The equation of state of the Hubbard model on a chain with triangles and four sites per cell

Spin-½ electrons move on an infinite one-dimensional lattice with sites A, B, C and D in each cell. Each cell's bonds, with the far end's cell offset in brackets, are of three types:
  α: A–C, A–D, C–A(1), D–A(1)
  β: B–C, B–D
  γ: C–D
Coordination numbers are 4 for A, C and D, and 2 for B.

  H = −Σ_bonds t T_ij + Σ_sites U d_i,

with T_ij = Σ_σ (c†_iσ c_jσ + h.c.), n_i = n_i↑ + n_i↓ and d_i = n_i↑ n_i↓. Here t = 1 and U = 4. Let e(n) be the ground-state energy per site at n electrons per site. What do bounds on it prove about the chemical potential, the charge gap at n = 3/4 and phase separation?

Bounds are rounded outwards (lower ones down, upper ones up), and the lines' intercepts down. Percentages come from the printed numbers.

Lower bounds come from Anderson's argument. In a symmetry-averaged state equivalent terms have equal means, so one cell of H − μ Σ n_i has the same mean as any cluster operator h with the same total coefficient for each type of term. That mean is at least the lowest level of h over all particle numbers. The equivalent sites are C ~ D. The coefficients are optimized on the sites A0 B0 C0 D0, and then on A0 B0 C0 D0 A1 B1 C1 D1, there with T_ij and S_i·S_j allowed on further pairs (S_i the spin at i), in 11 s a point. Sites are named by position, so B1 is site B of cell 1. Upper bounds are from matrix-product states of bond dimension up to 56. The gap between the two is given relative to the energy that the upper bound gains over uncorrelated sites, filled at random so as to minimize just the on-site terms.

At n = 3/4, with sites numbered from 1 as listed, the coefficients on four sites, at μ = 0.425, round to
  h = −4(T_13 + T_14)/2 − 2(T_23 + T_24)/2 − T_34 + 4 d_1 + 4 d_2 + 8(d_3 + d_4)/2 − 0.425 n_1 − 0.425 n_2 − 0.85(n_3 + n_4)/2.
With 0, 1, 2, … electrons the lowest levels are about 0.00, −4.13, −7.386, −7.388, −5.91, −3.01, 0.84, 6.32, 12.60. The proved minimum gives e ≥ [−7.3879 + 0.425 × 3]/4 ≥ −1.529.

The table's other lower bounds, including all those on 8 sites, come from separate certificates that are not shown. Unless stated otherwise, what follows uses the better lower bound in each row. Each certificate holds at every density, as a line of slope μ below e(n).
n | lower bound, 4 sites | lower bound, 8 sites | upper bound | uncorrelated sites | gap | the better bound's line
1/4 | −0.926 | −0.877 | −0.818 | 0 | 7.2% | −0.208 − 2.679n
1/2 | −1.635 | −1.309 | −1.277 | 0 | 2.5% | −0.923 − 0.773n
3/4 | −1.529 | −1.179 | −1.135 | 0 | 3.9% | −1.974 + 1.06n
1 | −1.053 | −0.715 | −0.667 | 0 | 7.2% | −2.773 + 2.058n
5/4 | −0.222 | 0.056 | 0.089 | 1.000 | 3.6% | −4.613 + 3.735n
3/2 | 0.847 | 1.138 | 1.174 | 2.000 | 4.4% | −5.731 + 4.579n
7/4 | 2.324 | 2.371 | 2.429 | 3.000 | 10% | −8.017 + 5.936n
Exactly, e(0) = 0 and e(2) = 4.

Since e is convex, its slopes on either side of n lie between those of any chords to a lower and a higher density. The best chords give:
  n = 1/4: μ ≥ (−0.877 − 0)/0.25 ≥ −3.51 and μ ≤ (−1.277 + 0.877)/0.25 ≤ −1.60
  n = 1/2: μ ≥ (−1.309 + 0.818)/0.25 ≥ −1.97 and μ ≤ (−1.135 + 1.309)/0.25 ≤ 0.70
  n = 3/4: μ ≥ (−1.179 + 1.277)/0.25 ≥ 0.39 and μ ≤ (−0.667 + 1.179)/0.25 ≤ 2.05
  n = 1: μ ≥ (−0.715 + 1.135)/0.25 ≥ 1.68 and μ ≤ (0.089 + 0.715)/0.25 ≤ 3.22
  n = 5/4: μ ≥ (0.056 + 0.667)/0.25 ≥ 2.89 and μ ≤ (1.174 − 0.056)/0.25 ≤ 4.48
  n = 3/2: μ ≥ (1.138 − 0.089)/0.25 ≥ 4.19 and μ ≤ (2.429 − 1.138)/0.25 ≤ 5.17
  n = 7/4: μ ≥ (2.371 − 1.174)/0.25 ≥ 4.78 and μ ≤ (4 − 2.371)/0.25 ≤ 6.52
The charge gap at n = 3/4, the jump of the slope, is at most 2.05 − 0.39 = 1.66. Chords cannot show that it is positive.

If two densities coexist, e is linear between them. That rules out these pairs, and any that enclose them:
  0 and 1/2: mixed with weights 1/2 and 1/2, they have energy at least −0.655, but e(1/4) ≤ −0.818;
  1/4 and 3/4: mixed with weights 1/2 and 1/2, they have energy at least −1.028, but e(1/2) ≤ −1.277;
  1/2 and 1: mixed with weights 1/2 and 1/2, they have energy at least −1.012, but e(3/4) ≤ −1.135;
  3/4 and 5/4: mixed with weights 1/2 and 1/2, they have energy at least −0.562, but e(1) ≤ −0.667;
  1 and 3/2: mixed with weights 1/2 and 1/2, they have energy at least 0.211, but e(5/4) ≤ 0.089;
  5/4 and 7/4: mixed with weights 1/2 and 1/2, they have energy at least 1.213, but e(3/2) ≤ 1.174;
  3/2 and 2: mixed with weights 1/2 and 1/2, they have energy at least 2.569, but e(7/4) ≤ 2.429.

At a given μ the density minimizes e − μn. A line a + sn and a trial value Φ of e − μn then require a + (s − μ)n ≤ Φ.
  At μ = −1 the state with n = 1/2 reaches −0.777, so n ≥ (−0.777 + 0.208)/(−2.679 + 1) ≥ 0.33 and n ≤ (−0.777 + 1.974)/(1.06 + 1) ≤ 0.59.
  At μ = 1 the state with n = 3/4 reaches −1.885, so n ≥ (−1.885 + 0.923)/(−0.773 − 1) ≥ 0.54 and n ≤ (−1.885 + 2.773)/(2.058 − 1) ≤ 0.84.
  At μ = 2.5 the state with n = 1 reaches −3.167, so n ≥ (−3.167 + 2.773)/(2.058 − 2.5) ≥ 0.89 and n ≤ (−3.167 + 4.613)/(3.735 − 2.5) ≤ 1.18.
  At μ = 4 the state with n = 5/4 reaches −4.911, so n ≥ (−4.911 + 4.613)/(3.735 − 4) ≥ 1.12 and n ≤ (−4.911 + 5.731)/(4.579 − 4) ≤ 1.42.